3 to 14 fermions held together by an exponential well in one dimension

N identical fermions move in the one-dimensional continuum at zero total momentum, with H = Σpᵢ²/2m + Σv(rᵢⱼ) over all pairs and v(r) = −4 exp(−r). Units are ħ = m = 1. They have two spin states. Bound the bottom E of the spectrum when these hold 2 + 1, 4 + 4 or 7 + 7 particles.

Bounds are rounded outwards (lower ones down, upper ones up), with each boson energy in the summary rounded up. Gaps come from the printed numbers.

Pairs. At zero total momentum H is the sum over pairs of ap² + v with a = 2/N (Hall–Post), so an even pair is above that operator's lowest even level, and an odd pair above its lowest odd one (0 if there is none). Even pairs outnumber odd ones by at most Σ(column − row) over the Young diagram whose columns are the spin populations.
Stars. H is also half the sum, over each choice of a central particle, of the others moving independently around it in ap² + v with a = 1/(N − 1) (Lévy-Leblond). They must fill its levels by Pauli's rule. Let Fₙ be the sum of the lowest n, and F′ₙ the same for particles that must vanish at the centre, which see each odd level twice. A spin state with n particles then contributes [(N − n)Fₙ + nF′ₙ₋₁]/2.
Upper bounds come from determinants of oscillator orbitals, the lowest being exp(−r²/2s). With Q quanta, their internal kinetic energy is (Q + (1/2)(N − 1))/2s, and their potential energy is a sum of Talmi integrals Iₖ, the means of v in the densities r²ᵏ exp(−r²/2s). As v is concave in r², any tangent α + λr² lies above it, and that solvable problem bounds E from the same side (envelope theory).

N = 2 + 1. At a = 2/3 the even and odd levels are at least −2.188 and −0.549. The diagram gives 0, so on average at least 1.5 of the 3 pairs are odd, and E ≥ 1.5 × (−2.188) + 1.5 × (−0.549) ≥ −4.106. At a = 1/2 the lowest states are at or above −2.320, −0.729 and −0.190, so E ≥ 0.5 F₂ + F′₁ + F₁ = 0.5 × (−3.049) + 1 × (−0.729) + 1 × (−2.320) ≥ −4.574. The determinant has Q = 1 and ⟨H⟩ = 1/s + (3/2)I₀ + (3/2)I₁. At s = 0.564, I₀, I₁, … ≈ −2.40047, −1.35749, so ⟨H⟩ ≈ 1.7730 − 5.6369 and E ≤ −3.863. The tangent at r = 0.954 has α ≈ −2.2757 and λ ≈ 0.80754, so E ≤ 3α + 2√(6λ) ≤ −2.424.

N = 4 + 4. At a = 1/4 the even and odd levels are at least −2.611 and −1.181. The diagram gives −8, so at least 18 of the 28 pairs are odd, and E ≥ 10 × (−2.611) + 18 × (−1.181) ≥ −47.37. At a = 1/7 the lowest states are at or above −2.816, −1.538, −0.912, −0.470 and −0.213, so E ≥ 4 F₄ + 4 F′₃ = 4 × (−5.736) + 4 × (−3.546) ≥ −37.13. The determinant has Q = 12 and ⟨H⟩ = 7.75/s + ⟨V⟩. At s = 0.481, ⟨H⟩ ≈ 16.112 − 42.277 and E ≤ −26.16. The tangent at r = 1.32 has α ≈ −1.774 and λ ≈ 0.4048, so E ≤ 28α + 15.5√(16λ) ≤ −10.22.

N = 7 + 7. At a = 1/7 the even and odd levels are at least −2.816 and −1.538. The diagram gives −35, so at least 63 of the 91 pairs are odd, and E ≥ 28 × (−2.816) + 63 × (−1.538) ≥ −175.8. At a = 1/13 the lowest states are at or above −3.014, −1.905, −1.313, −0.857, −0.548, −0.314, −0.160 and −0.059, so E ≥ 7 F₇ + 7 F′₆ = 7 × (−8.111) + 7 × (−6.152) ≥ −99.9. The determinant has Q = 42 and ⟨H⟩ = 24.25/s + ⟨V⟩. At s = 0.51, ⟨H⟩ ≈ 47.55 − 111.34 and E ≤ −63.7. The tangent at r = 1.85 has α ≈ −1.211 and λ ≈ 0.1700, so E ≤ 91α + 48.5√(28λ) ≤ −4.3.

Summary. The first bound puts every pair in the even level. The gap is between the best lower bound and the upper one, relative to the size of the lower bound.
N | no Pauli rule | parity | stars | upper bound | gap
2 + 1 | −6.564 | −4.106 | −4.574 | −3.863 | 5.9% (parity)
4 + 4 | −73.11 | −47.37 | −37.13 | −26.16 | 30% (stars)
7 + 7 | −256.3 | −175.8 | −99.9 | −63.7 | 36% (stars)
Subtracting the energy of a Gaussian state of as many bosons proves that antisymmetry costs at least −4.106 + 6.492 = 2.386 for N = 3, −37.13 + 72.67 = 35.54 for N = 8 and −99.9 + 255.2 = 155.3 for N = 14.